Torsional levels of phenylphosphine

Let φ be the C–C–P–(lone pair) dihedral angle of phenylphosphine (SMILES Pc1ccccc1). In cm⁻¹, on 2π-periodic functions,

H = −F d²/dφ² + V, F = 4.45, V = 47 − 63 cos 2φ + 24 cos 4φ + 2 cos 6φ.

V was fitted to MP2/def2-TZVP energies along a relaxed scan (rms error under 0.5 cm⁻¹ before rounding), and F to the inverse reduced moment of inertia; the rounded numbers define H. Let E₀ < E₁ < … be the levels whose states are even in φ and have period π. Bound the ground level E₀ and the spacings above it, and find what they prove about the shape of phenylphosphine. All claims are about this model, not about experiment.

Bounds, including derived ones, the tabulated min U and any figure marked "at least", are rounded outwards (lower ones down, upper ones up). Percentages come from the printed numbers.

Between 0° and 90°, V peaks at 0° (10.0) and 90° (132.0). The well at 26° has V = 0.58 and V″ = 308.65, so its harmonic quantum is √(2·4.45·308.65) = 52.41 and its harmonic ground level 26.79.

For any S(φ), Barta's inequality with exp S gives E₀ ≥ min U, where U = V − 4.45(S″ + S′²). A cosine series S makes U a polynomial in cos 2φ, whose minimum is checked by Sturm's theorem.

S = 0.4 cos 2φ gives U ≈ 45.6 − 55.9 cos 2φ + 25.4 cos 4φ + 2.0 cos 6φ, with the minimum 2.8 at 29°.

S = 1.225 cos 2φ − 0.2495 cos 4φ gives a U with the minima 13.859 at 14° and 13.864 at 42°.

S = 1.41328 cos 2φ − 0.33887 cos 4φ + 0.0309 cos 6φ − 0.00584 cos 8φ gives a U with the minima 14.316 at 0°, 14.316 at 26° and 14.316 at 50°.

cosines in S | best min U found | distance to the upper bound 14.470784, relative to the zero-point energy 13.9 | time
1 | 2.8 | 84% | 70 ms
2 | 13.85 | 4.5% | 100 ms
3 | 13.88 | 4.3% | 100 ms
4 | 14.31 | 1.2% | 200 ms
6 | 14.420 | 0.37% | 300 ms
8 | 14.451 | 0.14% | 400 ms
12 | 14.4675 | 0.024% | 800 ms

Excited levels need another argument. Keep cos mφ for even m ≤ M. Within the omitted waves H ≥ 4.45m², and only the first 3 of them couple back, so a finite matrix bounds every level from below. That floor passes E₁ only from m ≈ √(76.82/4.45) = 4.2. The upper ends are Ritz values, and the results after this table use M = 16.

M | E₀ | E₁ | time
6 | [14.467, 14.487] | [76.80, 76.95] | 4 ms
8 | [14.47077, 14.47091] | [76.820, 76.841] | 4 ms
10 | [14.470781, 14.470812] | [76.822444, 76.822466] | 5 ms
12 | [14.470783, 14.470784] | [76.822446, 76.822459] | 6 ms
14 | [14.470783, 14.470784] | [76.822446, 76.822448] | 6 ms
16 | [14.470783, 14.470784] | [76.822446, 76.822447] | 7 ms

In this table Barta's bound with 4 cosines is passed at M = 6. The lowest harmonic level, 26.79, is too high by at least 12.

With E₁ in [76.822446, 76.822447], the spacing E₁ − E₀ is 62.351 to 62.352. The same truncation works in the other sectors, where the bounds are subtracted before rounding. Among sin mφ with even m, the lowest level is 24.818 to 24.819 above E₀. Among cos mφ with odd m, the lowest level is 0.034556 to 0.034557 above E₀. Among sin mφ with odd m, the lowest level is 24.556 to 24.557 above E₀. E₀ provably lies above the hump at 0°.

Gaps and ratios use the printed bounds unless stated. Intermediate decimals and uncertified values are each rounded from full precision, but the harmonic levels use the printed ones.